Delsarte–Yudin bounds for 128 axes on ℝP⁵ with the image-screened repulsion 1/r − 1/√(r² + 0.16)

N = 128 undirected axes in ℝ⁶ act as classical particles. Two at an angle θ have the distance r = sin θ. The energy E sums 1/r − 1/√(r² + 0.16) over all 8128 pairs, and E₀ is its minimum.

Bounds are rounded outwards (lower ones down, upper ones up). Gaps come from the printed bounds, and shares of the gap are rounded so that they add up.

Write 1/r − 1/√(r² + 0.16) as f(t), with t = cos²θ. The zonal polynomials of ℝP⁵ are P₁ = (6t − 1)/5, P₂ = (80t² − 48t + 3)/35, P₃ = (112t³ − 120t² + 30t − 1)/21, P₄ = (2304t⁴ − 3584t³ + 1680t² − 240t + 5)/165, P₅ = (5632t⁵ − 11520t⁴ + 8064t³ − 2240t² + 210t − 3)/143, … By the addition theorem, each structure factor S_k = 1 + (1/64) Σ_pairs P_k(t) is a sum of squares. For h = Σ c_k P_k,
E = 8192 c₀ − 64 h(1) + Σ_pairs (f − h) + 64 Σ_(k≥1) c_k S_k,
so E₀ ≥ 8192 c₀ − 64 h(1) if h ≤ f and c₁, c₂, … ≥ 0.

Where should h touch f? The uniform moments are ⟨t^j⟩ = 1/6, 1/16, 1/32, 7/384, 3/256, … If S₁ to S_m vanished, a particle's 127 partners would have Σ t^j = 128⟨t^j⟩ − 1 = 61/3, 7, 3, 4/3, 1/2, … up to j = m. Rule m, the Gauss or Radau quadrature for these sums, puts w partners at each root t of a polynomial. As f's derivatives are nonnegative, its Hermite interpolant there is an h ≤ f. Each has c_k ≥ 0, and proves E₀ ≥ 64 Σ w f. The last column is the rule's own 1 + Σ w P_(m+1)(t), which no real configuration can make negative. All entries are calculated from the unrounded t and w.
m | polynomial | t (w) | f(t) | lower bound | S_(m+1)
1 | 381t − 61 | 0.160 (127) | 0.09111 | 740.5 | −8.6
2 | t(61t − 21) | 0 (67.94), 0.344 (59.06) | 0.07152, 0.1277 | 793.7 | −3.1
3 | 1070t² − 537t + 27 | 0.057 (93.19), 0.445 (33.81) | 0.07758, 0.1598 | 808.37 | −0.061
4 | t(108t² − 55t + 3) | 0 (6.22), 0.062 (87.45), 0.447 (33.32) | 0.07152, 0.07820, 0.1605 | 808.51 | 3.8
At m = 5, 56t³ + 1200t² − 615t + 31 has a root outside (0, 1). Rule 4 has S₆ = −0.91, S₇ = 1.2, S₈ = 1.4, S₉ = 0.94, S₁₀ = 1.1.

For an explicit h of degree 4, round the nodes to 0, 0.1, 0.1, 0.4, 0.4 (doubled where h is tangent). Calculated unrounded and shown to 6 decimals, f's divided differences are
order 0: 0.071523, 0.082807, 0.082807, 0.143916, 0.143916
order 1: 0.112834, 0.127453, 0.203697, 0.321172
order 2: 0.146194, 0.254146, 0.391582
order 3: 0.269878, 0.458123
order 4: 0.470611
h = 0.071523 + 0.112834t + 0.146194t(t − 0.1) + 0.269878t(t − 0.1)² + 0.470611t(t − 0.1)²(t − 0.4)
= 0.071523 + 0.099031t + 0.134574t² − 0.012489t³ + 0.470611t⁴
= 0.104628 + 0.243954 P₁ + 0.246046 P₂ + 0.13492 P₃ + 0.033703 P₄.
Here f − h = t(t − 0.1)²(t − 0.4)² f⁽⁵⁾(ξ)/120 ≥ 0, h(1) = 0.76325 and E₀ ≥ 808.2.

Rule 4 violates S₆ ≥ 0. Linear programs go further, with h ≤ f proved in interval arithmetic.
degree | k > 4 held at S_k ≈ 0 | nearest shells t (w) with w ≥ 0.01, uncertified | lower bound | next S_k ≤ −0.002 (k ≤ 18) | seconds
6 | 6 | 0 (21.93), 0.082 (73.63), 0.455 (31.44) | 809.06 | – | 0.03

The best of 505 numerical descents has, numerically, 9 kinds of site, with t from 0 to 0.550. Its verified energy gives 809.06 ≤ E₀ ≤ 810.61. Random positions average 885.71, so the correlation energy (the amount that the upper bound saves) is 75.10. Relative to the correlation energy, the gap is 93% at degree 1, 23% at 2, 3.0% at 3, 2.8% at 4 and 2.1% at 6.

Of the remaining gap of 1.55, Σ (f − h) supplies 60.8% (all shares are uncertified, and from unrounded values). Here the trial's pairs are assigned to the relaxed optimum's nearest shell in t:
r | partners, relaxed | partners, trial | share of gap
0.738 | 31.4 | 29.16 | 37.2%
0.958 | 73.6 | 69.47 | 22.2%
1.000 | 21.9 | 28.38 | 1.4%
The S_k supply 39.2%. Forbidding P_k at degree 6 adds the last column to the relative gap. A 0 means zero within the solvers' tolerance.
k | c_k | relaxed S_k | trial S_k | share of gap | loss
1 | 0.235 | 0 | 0.00021 | 0.2% | 265%
2 | 0.219 | 0 | 0.014 | 12.6% | 81%
3 | 0.0915 | 0 | 0.014 | 5.5% | 18%
4 | 0 | 0.23 | 0.54 | 0% | 0
5 | 0 | 3.1 | 2.4 | 0% | 0
6 | 0.0106 | 0 | 0.48 | 20.9% | 0.73%

No slack term can exceed the gap, so a ground state has every r ≥ 0.23 (by interval bounds on the last f − h; the trial's least is 0.671) and S₁ ≤ 1.55/(64c₁) ≤ 0.11.